Adding strictly correlated electrons to 8 sites of a simple cubic lattice

A finite lattice model has any number of electrons, at most one per site. The sites are A (0,0,0), B (0,1,0), C (0,2,0), D (2,0,0), E (3,0,0), F (2,0,1), G (3,0,1), H (3,1,1). The screened pair energy 120 exp(−r/2)/r is rounded to w = 73, 42, 29, 22, 18, 14, 10, 9, 8, 7, 5, 5 at squared distances r² = 1, 2, 3, 4, 5, 6, 8, 9, 10, 11, 13, 14. For 0 ≤ x ≤ 0.8 the mean occupations are ρ = A 0.2 + x, B 0.7, C 0.4, D 0.5, E 0.75, F 0.65, G 0.4, H x. A plan is a mixture of configurations (lists of occupied sites) with these means, and V(x) is the least mean repulsion of any plan.

The pair energies are
   B  C  D  E  F  G  H
A 73 22 22  9 18  8  7
B    73 18  8 14  7  8
C       10  5  9  5  7
D          73 73 42 29
E             42 73 42
F                73 42
G                   73

Lower bounds. For a potential u on the sites, let c be the least of repulsion minus summed u over the 256 configurations. Averaging over a plan gives V(x) ≥ c + Σ u_i ρ_i(x), a line of slope u_A + u_H. Each u below is optimal at the stated x, and a configuration that attains c is in brackets.
1. At x = 0, u = (57, 103, 87, 164, 154, 160, 153, 92) has c = 105 − 458 = −353 (ACEF) and Σuρ = 481 + 149x, so V ≥ 128 + 149x.
2. At x = 0.8, u = (136, 178, 116, 209, 171, 184, 170, 127) has c = 379 − 912 = −533 (ABCEFH) and Σuρ = 618.55 + 263x, so V ≥ 85.55 + 263x.
3. Lines 1 and 2 cross at x ≈ 0.37, where u = (107, 153, 93, 171, 159, 165, 158, 99) has c = 263 − 683 = −420 (ABEFH) and Σuρ = 540.9 + 206x, so V ≥ 120.9 + 206x.
4. Lines 1 and 3 cross at x ≈ 0.12, where u = (101, 147, 88, 165, 154, 160, 153, 93) has c = 164 − 562 = −398 (ABEF) and Σuρ = 521.5 + 194x, so V ≥ 123.5 + 194x.
5. Lines 2 and 3 cross at x ≈ 0.62, where u = (113, 158, 97, 194, 160, 170, 159, 116) has c = 170 − 624 = −454 (ABDG) and Σuρ = 563.1 + 229x, so V ≥ 109.1 + 229x.
6. Lines 3 and 4 cross at x ≈ 0.22, where u = (106, 152, 93, 170, 159, 165, 158, 98) has c = 164 − 582 = −418 (ABEF) and Σuρ = 539.5 + 204x, so V ≥ 121.5 + 204x.
7. Lines 3 and 5 cross at x ≈ 0.51, where u = (108, 153, 93, 189, 160, 166, 159, 116) has c = 263 − 703 = −440 (ABEFH) and Σuρ = 551.9 + 224x, so V ≥ 111.9 + 224x.
8. Lines 2 and 5 cross at x ≈ 0.69, where u = (117, 159, 97, 199, 161, 174, 160, 117) has c = 287 − 752 = −465 (ABDGH) and Σuρ = 570.85 + 234x, so V ≥ 105.85 + 234x.
9. Lines 5 and 7 cross at x = 0.56, where u = (112, 157, 97, 193, 160, 170, 159, 116) has c = 263 − 715 = −452 (ABEFH) and Σuρ = 561.7 + 228x, so V ≥ 109.7 + 228x.

Upper bounds. At both ends, and wherever the highest line changes, a plan attains it:
x = 0: 0.2 ACEF + 0.2 BDG + 0.2 BEF + 0.15 BDEG + 0.1 BCEF + 0.1 CDEF + 0.05 BDFG costs 0.2·105 + 0.2·67 + 0.2·64 + 0.15·221 + 0.1·151 + 0.1·212 + 0.05·227 = 128.
Lines 1 and 4, x = 4.5/45 = 0.1: 0.3 ACEF + 0.2 BDG + 0.15 BDEG + 0.1 BCEF + 0.1 BDEF + 0.1 BEFH + 0.05 BDFG costs 0.3·105 + 0.2·67 + 0.15·221 + 0.1·151 + 0.1·228 + 0.1·156 + 0.05·227 = 142.9.
Lines 4 and 6, x = 2/10 = 0.2: 0.2 ACEF + 0.2 BEFH + 0.15 BDEG + 0.1 ABEF + 0.1 ACDG + 0.1 BCDG + 0.1 BDEF + 0.05 BDFG costs 0.2·105 + 0.2·156 + 0.15·221 + 0.1·164 + 0.1·109 + 0.1·155 + 0.1·228 + 0.05·227 = 162.3.
Lines 6 and 3, x = 0.6/2 = 0.3: 0.2 ABEF + 0.2 ACDG + 0.2 BEFH + 0.1 ACEFH + 0.1 BCDEG + 0.1 BDEF + 0.05 BDEG + 0.05 BDFG costs 0.2·164 + 0.2·109 + 0.2·156 + 0.1·203 + 0.1·314 + 0.1·228 + 0.05·221 + 0.05·227 = 182.7.
Lines 3 and 7, x = 9/18 = 0.5: 0.4 ABEFH + 0.2 ACDG + 0.1 ACEFH + 0.1 BCDEG + 0.1 BDEF + 0.05 BDEG + 0.05 BDFG costs 0.4·263 + 0.2·109 + 0.1·203 + 0.1·314 + 0.1·228 + 0.05·221 + 0.05·227 = 223.9.
Lines 7 and 9, x = 2.2/4 = 0.55: 0.45 ABEFH + 0.15 ACDG + 0.1 BCDEG + 0.1 BDFG + 0.05 ACDEG + 0.05 ACDEH + 0.05 ACEFH + 0.05 BDEF costs 0.45·263 + 0.15·109 + 0.1·314 + 0.1·227 + 0.05·269 + 0.05·226 + 0.05·203 + 0.05·228 = 235.1.
Lines 9 and 5, x = 0.6: 0.5 ABEFH + 0.1 ACDEG + 0.1 ACDEH + 0.1 ACDG + 0.1 BDFG + 0.05 BCDEG + 0.05 BCDFG costs 0.5·263 + 0.1·269 + 0.1·226 + 0.1·109 + 0.1·227 + 0.05·314 + 0.05·324 = 246.5.
Lines 5 and 8, x = 3.25/5 = 0.65: 0.5 ABEFH + 0.15 ACDEG + 0.1 ACDEH + 0.1 BCDFG + 0.05 ABDG + 0.05 ACDGH + 0.05 BDFG costs 0.5·263 + 0.15·269 + 0.1·226 + 0.1·324 + 0.05·170 + 0.05·225 + 0.05·227 = 257.95.
Lines 8 and 2, x = 20.3/29 = 0.7: 0.5 ABEFH + 0.15 ACDEG + 0.1 ABDGH + 0.1 ACDEH + 0.1 BCDFG + 0.05 ACDFG costs 0.5·263 + 0.15·269 + 0.1·287 + 0.1·226 + 0.1·324 + 0.05·282 = 269.65.
x = 0.8: 0.4 ABEFH + 0.2 ABDGH + 0.15 ACDEG + 0.1 ABCEFH + 0.1 ACDEFH + 0.05 ACDFG costs 0.4·263 + 0.2·287 + 0.15·269 + 0.1·379 + 0.1·410 + 0.05·282 = 295.95.
Mixing neighbouring plans attains it in between, so V is exact throughout. Its greatest sag below its end-to-end chord is 9.07, and relative to that the largest gap was 156% with 2 lines, 27% with 3 or 4, 2.6% with 5 or 6, 2.4% with 7 and 0.44% with 8.

At a kink two potentials are optimal, so their difference stops a combination of counts n from fluctuating:
x | slope | in every optimal plan
0.1 | 149 → 194 | 44n(AB) + n(CDH) = 45
0.2 | 194 → 204 | n(ABCDEFGH) = 4
0.3 | 204 → 206 | n(ABDH) = 2
0.5 | 206 → 224 | 18n(D) + 17n(H) + n(AEFG) = 20, and also n(DH) = 1
0.55 | 224 → 228 | n(ABCDF) = 3
0.6 | 228 → 229 | n(ABD) = 2
0.65 | 229 → 234 | 5n(D) + 4n(AF) + n(BEGH) = 11, and also n(ADF) = 2
0.7 | 234 → 263 | 19n(ABC) + 10n(DEFGH) = 68
For any bias b between 149 and 194, V(x) − bx is least at x = 0.1. Of the slope's overall rise of 114, the kinks where the total number is sharp carry 10 at x = 0.2 (four electrons) and 29 at x = 0.7 (five electrons).